Stability against breakup of a biexciton with hole masses 2 and 1 and electron masses 2 and 1

Four point charges move in continuous three-dimensional space, with H = Σ pᵢ²/2mᵢ + Σᵢ<ⱼ qᵢqⱼ/rᵢⱼ and ħ = 1. Particles 1 to 4 have charges +1, −1, +1, −1 and masses 2, 2, 1, 1. E is the bottom of the spectrum, at zero total momentum. Labels such as 12 name groups of particles. Is there a bound state, and by how much?

All bounds are rounded outwards (lower ones down, upper ones up), with T and the required −V rounded up. Percentages come from the printed numbers and, except the first trial function's, are rounded down.

By the HVZ theorem the continuum starts at the lowest breakup into two fragments. A trial energy proves binding only against lower bounds on those. A fragment with no attraction counts as 0, and a pair with attraction −g/r and ν = 1/mᵢ + 1/mⱼ has −g²/(2ν). Triples are bounded below by a verified local energy (Barta) or by their pairs. Upper bounds come from Gaussians or from their own breakups. Rounded outwards:
12: g = 1, ν = 1, energy −0.5
14, 23: g = 1, ν = 1.5, energy [−0.33334, −0.33333]
34: g = 1, ν = 2, energy −0.25
123, 124: [−0.50078, −0.50000], not shown to be below its pair 12
134, 234: [−0.33396, −0.33333], not shown to be below its pair 14

The breakups, up to symmetry, are:
fragments | their charges | energy
12 + 34 | 0, 0 | −0.75
14 + 23 | 0, 0 | [−0.66668, −0.66666]
123 + 4 | +1, −1 | [−0.50078, −0.50000]
134 + 2 | +1, −1 | [−0.33396, −0.33333]
13 + 24 | +2, −2 | 0
The lowest is 12 + 34.

A first trial function is exp(−Σ aᵢⱼrᵢⱼ²), with a₁₂ = 0.28, a₁₄ = a₂₃ = 8.5×10⁻⁴, a₃₄ = 0.070 and the rest zero. Its kinetic energy is (3/2)Σaν ≈ (3/2)(0.28 × 1 + 2 × 8.5×10⁻⁴ × 1.5 + 0.070 × 2) ≈ 0.634. Each ⟨1/r⟩ is √(8/(πΩ)), where Ω is the pair's resistance in a network of conductances aᵢⱼ: Ω₁₂ = 3.566, Ω₁₃ = Ω₂₄ = 592.7, Ω₁₄ = Ω₂₃ = 592.7, Ω₃₄ = 14.20. The potential energy is −0.8450 + 2 × 0.06555 − 2 × 0.06555 − 0.4235 ≈ −1.269. The total, about −0.635, is 15% short of −0.75000.

Sums of such Gaussians, symmetrized and with every aᵢⱼ locally optimized as a random search adds terms, under a growing cap on their widths, give in ball arithmetic the upper bounds U. Margins are relative, and rounded down.
Gaussians | U | margin below −0.75000 | seconds
1 | −0.633 | −15.6% | 0.07
3 | −0.723 | −3.60% | 0.3
8 | −0.745 | −0.667% | 0.8
20 | −0.74903 | −0.130% | 1.7
60 | −0.75053 | 0.0706% | 3.4
200 | −0.75082 | 0.109% | 13
With one Gaussian, this search didn't improve on the function above.

U first passes −0.75000 with 60 Gaussians. The system is bound, by at least 8.20×10⁻⁴. A separate splitting of H into triples gives E ≥ −0.8273, so the binding energy is at most 0.0773.

In the last trial state (⟨1/r⟩ is rounded so as to raise the energy, and ⟨r⟩ is uncertified):
pairs | qᵢqⱼ | ⟨1/r⟩ | ⟨r⟩ | ⟨r⟩ of the pair alone
12 | −1 | 0.96082 | 1.60 | 1.50
13, 24 | +1 | 0.16307 | 12.1 | –
14, 23 | −1 | 0.18942 | 12.0 | 2.25
34 | −1 | 0.48810 | 3.07 | 3.00
Its potential energy is thus V ≤ −1.5016, and its kinetic energy is found to be T ≤ 0.48323/m₁ + 0.48323/m₂ + 0.13380/m₃ + 0.13380/m₄. For other masses the same state, best dilated, gives E ≤ −V²/(4T). That proves binding if it's below each breakup whose fragments don't have opposite charges, since a 1/r tail binds any that do. For example:
change | T | E ≤ | those breakups ≥ | verdict
m₁ × 0.5 | 0.99245 | −0.5679 | −0.5834 (12 + 34) | undecided
m₁ × 0.9 | 0.77768 | −0.7248 | −0.7237 (12 + 34) | bound
m₁ × 1.1 | 0.72887 | −0.7733 | −0.7739 (12 + 34) | undecided
m₁ × 2 | 0.63003 | −0.8947 | −0.9167 (12 + 34) | undecided
m₃ × 0.5 | 0.88463 | −0.6372 | −0.6667 (12 + 34) | undecided
m₃ × 0.9 | 0.76570 | −0.7361 | −0.7369 (12 + 34) | undecided
m₃ × 1.1 | 0.73867 | −0.7631 | −0.7620 (12 + 34) | bound
m₃ × 2 | 0.68393 | −0.8242 | −0.8334 (12 + 34) | undecided
At the original masses it's enough that −V ≥ 1.5009 > √(4 × 0.75083 × 0.75000). The repulsions add up to at most 0.3262 and can only raise thresholds, so they could all be 0.21% stronger.

Suppose that only one level of the trial state's symmetry lay below ρ = −0.75000, which isn't proved. With the state's variance of 0.0158 and ρ − U ≥ 8.21×10⁻⁴, Temple's inequality would give E ≥ −0.7508218 − 0.0158/8.21×10⁻⁴ ≥ −20.0, no better than −0.8273. A further calculation, which weights the residual by the inverse kinetic energy (Lehmann and Goerisch), would give −0.7706. Without the hypothesis, this shows only that some level lies between that value and ρ.